Four protons and five neutrons in the 0f7/2 shell with a schematic force: bounds on the lowest I = 5/2, T = 1/2 level

Four protons and five neutrons occupy one j = 7/2 orbit, a finite basis of 16 states. In MeV,
H = 2 n₁ + n₂ − n₃ − n₄ + 3 n₅ + 3 n₆ + 2 n₇,
where n_J counts the pairs of angular momentum J = 0, …, 7 (isospin 1 for even J, 0 for odd). Bound E, the lowest of the 16 levels with total spin I = 5/2 and isospin T = 1/2.

Bounds are rounded outwards (lower ones down, upper ones up), and the certificate's collected terms down. Gaps and percentages come from the printed numbers.

⟨H⟩ depends only on the mean n_J ≥ 0, so minimizing it under any conditions that every state obeys bounds E from below. There are 9·8/2 = 36 pairs, so E ≥ 36·(−1) = −36. Written as a sum over pairs, T² fixes Y = n₀ + n₂ + n₄ + n₆ at T(T + 1)/2 + 3·9·7/8 = 24. Likewise I² fixes X = 2 n₁ + 6 n₂ + 12 n₃ + 20 n₄ + 30 n₅ + 42 n₆ + 56 n₇ at I(I + 1) + 9·7·j(j + 1) = 35/4 + 3969/4 = 1001. These sum rules give −10.30, at n₃ = 151/44, n₄ = 24 and n₇ = 377/44.

The square of the rank-k multipole operator (k = 2, …, 7) can't be negative. Recoupled into pairs, it is G_k = 9 + 2 Σ R_k(J) n_J ≥ 0, with R_k(J) = −8(−1)^J{7/2 7/2 J; 7/2 7/2 k} (a 6j symbol). The isovector one (k ≥ 1) is G′_k = 27 + 2 (Σ_(J even) − 3 Σ_(J odd)) R_k(J) n_J ≥ 0. The seven holes form pairs too. In a channel of w = 2J + 1 (singlet) or 3(2J + 1) (triplet) states, reordering the operators counts h_J = n_J + w(1 − 2·9/16) ≥ 0 of them, so n₀ ≥ 3/8, n₁ ≥ 3/8, n₂ ≥ 15/8, n₃ ≥ 7/8, n₄ ≥ 27/8, n₅ ≥ 11/8, n₆ ≥ 39/8 and n₇ ≥ 15/8. The SO(5) quasi-spin Casimir gives n₀ = [(9 − v)(13 − v)/4 + t(t + 1) − 3/4]/8 at seniority v and reduced isospin t. State counting allows (v, t) = (3, 3/2), (3, 1/2), (5, 3/2), (5, 1/2) and (7, 1/2), with n₀ = 9/4, 15/8, 11/8, 1 and 3/8, so n₀ ≤ 9/4.

Of these 22 inequalities the minimum violates nine. Each step imposes the violated one that raises the bound most. Only the closest runners-up are named, and bounds come from the unrounded minima.
1. G₅ = 9 − (6006 n₀ + 286 n₁ − 3146 n₂ + 78 n₃ + 2678 n₄ − 2178 n₅ + 742 n₆ − 98 n₇)/3003 is −12.2 there. Imposing G₅ ≥ 0 gives E ≥ 8.13, at n₂ ≈ 6.24, n₃ ≈ 1.45, n₄ ≈ 17.76 and n₇ ≈ 10.55. In its place, n₆ ≥ 39/8 would give 1.89, G′₂ (which was −14) would give −1.61 and G′₁ (which was −18) would give −2.35.
2. G′₁ = 27 − (126 n₀ − 354 n₁ + 102 n₂ − 234 n₃ + 46 n₄ − 18 n₅ − 42 n₆ + 294 n₇)/63 is −39.9 there. Imposing G′₁ ≥ 0 gives E ≥ 17.49, at n₂ ≈ 4.36, n₃ ≈ 5.02, n₄ = 383/28, n₆ ≈ 5.96 and n₇ ≈ 6.98. In its place, n₆ ≥ 39/8 would give 15.79, G₆ (which was −5.5) would give 15.10 and G′₂ (which was −9.0) would give 11.74.
3. Imposing n₀ ≥ 3/8 gives E ≥ 19.60, at n₀ = 3/8, n₂ ≈ 4.45, n₃ ≈ 5.02, n₄ ≈ 12.83, n₆ ≈ 6.35 and n₇ ≈ 6.98. In its place, n₅ ≥ 11/8 would give 19.37.
4. Imposing n₅ ≥ 11/8 gives E ≥ 21.48, at n₀ = 3/8, n₂ ≈ 4.02, n₃ ≈ 4.21, n₄ = 595/44, n₅ = 11/8, n₆ ≈ 6.08 and n₇ ≈ 6.42. In its place, n₁ ≥ 3/8 would give 21.03.
5. Imposing n₁ ≥ 3/8 gives E ≥ 22.90, at n₀ = 3/8, n₁ = 3/8, n₂ ≈ 4.03, n₃ ≈ 3.75, n₄ ≈ 13.51, n₅ = 11/8, n₆ ≈ 6.09 and n₇ ≈ 6.50.
Now all 22 hold. For a certificate, subtract the conditions with rounded multipliers, collect terms, and give all 36 pairs the lowest coefficient:
H ≥ H − 1.9345 G₅ − 0.23438 G′₁ − 5.6465 h₀ − 1.3658 h₅ − 3.79 h₁ − 1.8346 (Y − 24) − 0.11025 (X − 1001)
≥ 136.0685 − 3.1434 n₀ − 3.1433 n₁ − 3.1433 n₂ − 3.1434 n₃ − 3.1434 n₄ − 3.1434 n₅ − 3.1434 n₆ − 3.1434 n₇
≥ 136.0685 − 36·3.1434 ≥ 22.90.
Leaving out one group at a time, the linear program falls to 14.48 without the odd-rank G_k, to 18.69 without the hole pairs and to 21.00 without the G′_k, and can spare seniority or the even-rank G_k.

Trial states in this sector bound E from above. One of greatest G₂, with n_J ≈ 1.95, 1.50, 5.99, 2.26, 6.38, 2.34, 9.67, 5.91, gives E ≤ 48.20. The best I = 5/2, T = 1/2 vector in 279 determinants (30 ms), with n_J ≈ 0.39, 0.65, 4.33, 3.14, 11.51, 3.07, 7.76, 5.14, gives E ≤ 33.77. The best vector's excess of 10.87 MeV over 22.90 comes from the certificate's terms (multiplier times value in the unrounded state), led by 1.9345·2.82 for G₅ (50%), 1.3658·1.70 for h₅ (21%), 0.23438·8.20 for G′₁ (18%) and 3.79·0.278 for h₁ (10%).

For O of the form a†a†a† (T1) or a†a†a (T2), the three-body terms of O†O + OO† ≥ 0 cancel, which leaves 37 matrix conditions on the n_J, of size ≤ 8. Step 5 violates 16, above all T2 at rank 11/2 and isospin 1/2. That one implies −50 n₀ − 32 n₁ + 78 n₂ − 5 n₃ − 43 n₄ + 131 n₅ − 15 n₇ ≥ 0, where step 5 has −233, and this cut alone gives 26.29. With all 37, a minimum (uncertified) has n_J ≈ 0.38, 0.48, 4.40, 3.25, 12.21, 2.59, 7.01, 5.68.
conditions | E ≥ | gap | time
sum rules | −10.30 | 261% | <1 ms
linear program | 22.90 | 64% | 1 ms
+ T1 | 24.50 | 55% | 10 ms
+ T2 | 30.05 | 22% | 40 ms
Gaps to the upper bound are shares of the 16.90 MeV of binding below 50.67, the mean energy of all T = 1/2 states. So 30.05 ≤ E ≤ 33.77 MeV, with the lower bound from the T2 row, whose own certificate isn't printed.

Nearby spins have these numbers of levels, two lower bounds and upper bound.
I | levels | linear program | + T1, T2 | E ≤
1/2 | 7 | 22.02 | 29.64 | 35.62
3/2 | 11 | 22.35 | 29.78 | 32.06
5/2 | 16 | 22.90 | 30.05 | 33.77
7/2 | 20 | 23.68 | 30.46 | 33.11
9/2 | 20 | 24.67 | 31.25 | 38.02
11/2 | 21 | 25.88 | 32.46 | 35.95
13/2 | 20 | 27.31 | 33.90 | 37.29
15/2 | 17 | 28.97 | 35.55 | 42.78
The lowest T = 1/2 level lies at or below 32.06. Run on all 16 possible spins, listed or not, the linear program leaves I ≤ 17/2 for it, the least bound among the rest being 33.28 at I = 19/2. Adding T1 and T2 leaves I ≤ 9/2, the least bound among the rest being 32.46 at I = 11/2.